Heat-bath dynamics of the paths of a 4-state Markov chain

A doubly infinite sequence of the letters a, b, c, d is a stationary Markov chain, whose transition matrix is [[2,2,1,0], [4,0,1,0], [2,0,1,2], [0,2,1,2]]/5. At rate 1 each site is redrawn given all the others. Bound the generator's gap Δ in equilibrium.

All bounds are rounded outwards (lower ones down, upper ones up). The percentage width comes from the printed bounds, as does the percentage after “at least”, which is rounded down.

Minus the generator is H = Σhᵢ, with projectors hᵢ = 1 − (conditional average over site i). In each context, with a dot for that site, the odds of a:b:c:d are
2:4:1:0 in a·a
2:2:1:0 in a·c
4:0:1:0 in b·a b·c
2:0:1:0 in c·a
1:0:0:1 in c·b
2:0:1:2 in c·c
0:0:1:2 in c·d d·d
0:4:1:0 in d·a
0:2:1:2 in d·c
Elsewhere its value is forced.
The moves connect all fillings of 2 or more sites, so only constants are invariant.

Path coupling gives Δ ≥ κ if a one-site difference between two copies always heals faster, by κ, than it spreads. The same update rule extends to forbidden configurations, so the copies may pass through those. The difference heals at rate 1, and spreads at the total variation by which it shifts a neighbour's law. When the site beyond is a, b, c, d, that is:
difference | left | right | worst total
a/b | 5/7, 1/5, 1/2, 1 | 4/7, 0, 2/5, 0 | 11/7
a/c | 6/35, 0, 2/5, 2/5 | 4/7, 1/2, 2/5, 2/3 | 16/15
a/d | 6/7, 4/5, 2/3, 4/5 | 2/7, 1, 2/5, 2/3 | 13/7
b/c | 3/5, 1/5, 1/5, 3/5 | 2/15, 1/2, 2/5, 2/3 | 19/15
b/d | 1, 1, 1/2, 1/3 | 4/5, 1, 4/5, 2/3 | 2
c/d | 4/5, 4/5, 2/5, 2/5 | 4/5, 1/2, 2/5, 0 | 8/5
So κ = 1 − 2 = −1, which fails.

H² is H plus anticommutators, and only nearby ones can be negative. They obey {hᵢ,hⱼ} ≥ −c(hᵢ + hⱼ), with c the largest canonical correlation below 1 between the two sites, given the rest. The leading cases, one for each nonzero value:
context | joint weights | c²
a··a | [[4,8,2,0], [8,0,2,0], [2,0,1,0], [0,0,0,0]] | 3675x² − 1504x + 16 = 0, x = 0.398
a··b | [[2,0,0,0], [4,0,0,0], [1,0,0,1], [0,0,0,0]] | 3/7
a··c | [[4,4,2,0], [8,0,2,0], [2,0,1,2], [0,0,0,0]] | (35x − 8)(5x − 2) = 0, x = 2/5
a··d | [[0,0,2,0], [0,0,2,0], [0,0,1,2], [0,0,0,0]] | 8/15
c··a | [[4,8,2,0], [0,0,0,0], [2,0,1,0], [0,8,2,0]] | 1575x² − 476x + 8 = 0, x = 0.284
c··b | [[2,0,0,0], [0,0,0,0], [1,0,0,1], [0,0,0,2]] | 2/3
c··c | [[4,4,2,0], [0,0,0,0], [2,0,1,2], [0,4,2,4]] | (15x − 2)(15x − 4) = 0, x = 4/15
d··a | [[0,0,0,0], [8,0,2,0], [2,0,1,0], [0,8,2,0]] | 1875x² − 1500x + 16 = 0, x = (30 + 2√213)/75
d··b | [[0,0,0,0], [4,0,0,0], [1,0,0,1], [0,0,0,2]] | 11/15
d··c | [[0,0,0,0], [8,0,2,0], [2,0,1,2], [0,4,2,4]] | 375x² − 270x + 16 = 0, x = (27 + √489)/75
So c ≤ 0.889: H² ≥ (1 − 2c)H has coefficient −0.778 and fails.

The transfer matrix on a, b, c, d is [[2,2,1,0], [4,0,1,0], [2,0,1,2], [0,2,1,2]]/5. From (5x + 2)x(5x − 2)(x − 1) = 0 its top eigenvalue is 1, with left vector (46, 24, 21, 14) and right (1, 1, 1, 1). So P(aa) = 92/525, P(ab) = 92/525, P(ac) = 46/525, P(ba) = 32/175, P(bc) = 8/175, P(ca) = 2/25, P(cc) = 1/25, P(cd) = 2/25, P(db) = 4/75, P(dc) = 2/75, P(dd) = 4/75.

Upper bounds. A test function Σₓe^(ikx)uₓ gives Δ ≤ f/S, its Dirichlet form over its variance, per site. Below, [w] is 1 where the string w occurs and 0 elsewhere. For u = [d] at k = 0, f sums probability × rate × |change|² over one direction of each move that contributes: (d→c)c 2/75 × 1/5 × 1; (d→c)d 4/75 × 1/3 × 1; c(d→a)b 4/125 × 1/2 × 1; c(d→a)c 2/125 × 2/5 × 1; d(d→b)c 4/375 × 2/5 × 1. S is the Fourier sum of the covariances at all distances, and both come from unrounded values. The best few distinct bounds from each length of string, with k the best multiple of π/2 or π/3 for each u:
u | mean | covariance at distance 0, 1, … | k | S | f | Δ ≤
[b] | 8/35 | 216/1225, −64/1225, 128/6125 | π | 184/525 | 0.09604 | 0.275
[d] | 2/15 | 26/225, 8/225, 16/1125 | 0 | 158/675 | 56/1125 | 84/395
[a] − [b] | 22/105 | 0.623, −100/441, 0.113 | π | 1754/1225 | 0.333 | 0.233
[a] − [d] | 32/105 | 0.479, 0.136, 0.0961 | 0 | 1.03 | 0.224 | 0.218
[ab] | 92/525 | 0.145, −0.0307, 0.0254 | π | 0.2727 | 0.09711 | 0.357
[ba] | 32/175 | 0.149, −0.0334, 768/30625 | π | 1312/4375 | 1664/18375 | 260/861
Optimizing u on 2, 3, 4, 5 sites (7, 20, 57, 161 parameters, 0.08 s) gives Δ ≤ 0.158, 0.1412, 0.1391, 0.1388 at k = 0.

Lower bounds. Let εₘ be the least nonzero level of m consecutive terms with the worst fixed boundary. Terms more than 1 apart commute, so their products are ≥ 0, and ‖h‖ ≤ 1. Squaring the block and adding its translates, as Knabe did, then gives Δ ≥ (mεₘ − 1)/(m − 1), which no length below makes positive. A semidefinite program also finds a γ for which H² − γH splits into positive m-term pieces and positive distant products, so Δ ≥ γ.
m | largest matrix | εₘ ≥ | that boundary | unknowns in the program | γ | seconds
2 | 9 | 0.1116 | d…a | 19 | fails (≈ −0.30) | 0.03
3 | 25 | 0.1251 | d…a | 224 | 0.0972 | 0.1
4 | 71 | 0.1191 | d…a | 2022 | 0.1348 | 2
5 | 201 | 0.1218 | d…a | – | not run | 0.1

So 0.1348 ≤ Δ ≤ 0.1388, a width of 2.9% of the upper bound. The level ε₅ ≤ 0.1219, with 31, 47, 15, 6, 1% of its energy on successive terms, lies at least 9.5% below Δ: the ends put it inside the bulk gap.